Laser alignment of diiodophosphine at 10 GW/cm²

Treat diiodophosphine (SMILES IPI) as a rigid rotor with polarizabilities 21.7, 13.65 and 11.42 Å³ along its principal axes of inertia a, b and c (B3LYP/def2-TZVPPD), in a linearly polarized, nonresonant laser. With no angular momentum about the polarization, a state is a function of the polarization's direction n = (x, y, z) in that frame. In GHz, with L = −i n×∇ on the unit sphere, rounded rotational constants, a coupling of 0.3163 per Å³·GW/cm² and an isotropic shift dropped,

H = 7.66 L_x² + 0.508 L_y² + 0.478 L_z² − 32.5x² − 7.1y².

Ignoring nuclear spin, bound the ground level E, the distance δ to the lowest level that is odd under n → −n, and the alignment ⟨x²⟩. All claims are about this model, not about experiment.

Bounds, including derived ones, are rounded outwards (lower ones down, upper ones up). Percentages come from the printed numbers.

Write X = x², Y = y² and Z = z², so that X + Y + Z = 1. Since ‖(iL_x − w·yz)ψ‖² ≥ 0, L_x² ≥ w(Z − Y) − w²YZ for any real w, and cyclically for the other axes. The choices w = (−0.254, 7.2, −6.946) give

7.66 L_x² ≥ −1.94564(Z − Y) − 0.49419256YZ,
0.508 L_y² ≥ 3.6576(X − Z) − 26.33472ZX,
0.478 L_z² ≥ −3.320188(Y − X) − 23.062025848XY,

so H ≥ U ≈ −25.5222X − 8.4745Y − 5.6032Z − 0.4942YZ − 26.3347ZX − 23.062XY. A quadratic on a triangle is lowest at a corner, or at a stationary point of an edge or of the inside. The corners give −25.5222, −8.4745 and −5.6032, and the stationary points −25.9130 at (0.878, 0, 0.122), −25.9143 at (0.87, 0.13, 0) and −25.9153 at (0.872, 0.08, 0.048). Hence E ≥ −25.916, where the potential alone gives −32.5.

The table shows what each square is worth, with the other w's optimized again. If the w's add to zero, U is the local energy of the exponential of a quadratic form, as in Barta's method. Slack is the distance to the best upper bound below, −25.458957671, relative to the zero-point energy 7.04.

choice | bound | slack
all three free | −25.916 | 6.5%
sum zero: (−0.254, 7.2, −6.946) | −25.916 | 6.5%
without 7.66 L_x² | −25.925 | 6.6%
without 0.508 L_y² | −28.03 | 37%
without 0.478 L_z² | −27.72 | 32%

Here the third free parameter gains almost nothing over Barta's form.

From above, |x|⁶ has ⟨x²⟩ = 13/15 and energy 0.986·36/11 − 32.5·13/15 − 7.1/15, so E ≤ −25.413, too high by 0.65% of the zero-point energy. To converge, keep the spherical harmonics of one parity up to degree J (Ritz's upper bound), and among the rest replace the potential by −32.5. That lowers H and leaves only degree J + 2 coupled, while higher degrees lie above 0.478(J + 4)(J + 5) − 32.5.

J (even, odd) | E | odd level | δ | time
0, 1 | [−34, −13] | [−32, −19] | [−19, 15] | 10 ms
2, 3 | [−29.1, −23.2] | [−26.8, −24.6] | [−3.6, 4.5] | 10 ms
4, 5 | [−25.74, −25.21] | [−25.51, −25.39] | [−0.30, 0.35] | 20 ms
6, 7 | [−25.466, −25.446] | [−25.4596, −25.4568] | [−0.014, 0.010] | 20 ms
8, 9 | [−25.45904, −25.45869] | [−25.458784, −25.458747] | [−0.00010, 0.00030] | 30 ms
10, 11 | [−25.4589583, −25.4589549] | [−25.45877609, −25.45877582] | [0.0001788, 0.0001825] | 40 ms
12, 13 | [−25.458957676, −25.458957655] | [−25.458776049, −25.458776046] | [0.000181606, 0.000181630] | 60 ms
14, 15 | [−25.458957673, −25.458957671] | [−25.458776049, −25.458776047] | [0.000181622, 0.000181626] | 90 ms

This passes the three squares at J = 4. Without the laser δ would be 0.986, so it is now 0.00018 of that. E is concave in the coefficient 32.5 of −x², with slope −⟨x²⟩. It is at least −25.19839 at 32.2 and −25.71974 at 32.8, and at most −25.45895 midway. So (−25.19839 + 25.45895)/0.3 ≤ ⟨x²⟩ ≤ (−25.45895 + 25.71974)/0.3, and the a axis of diiodophosphine has 0.86853 ≤ ⟨x²⟩ ≤ 0.86930. The last Ritz state has means (0.869, 0.067, 0.064) for (X, Y, Z), uncertified.

Gaps and ratios use the printed bounds unless stated. Intermediate decimals and uncertified values are each rounded from full precision.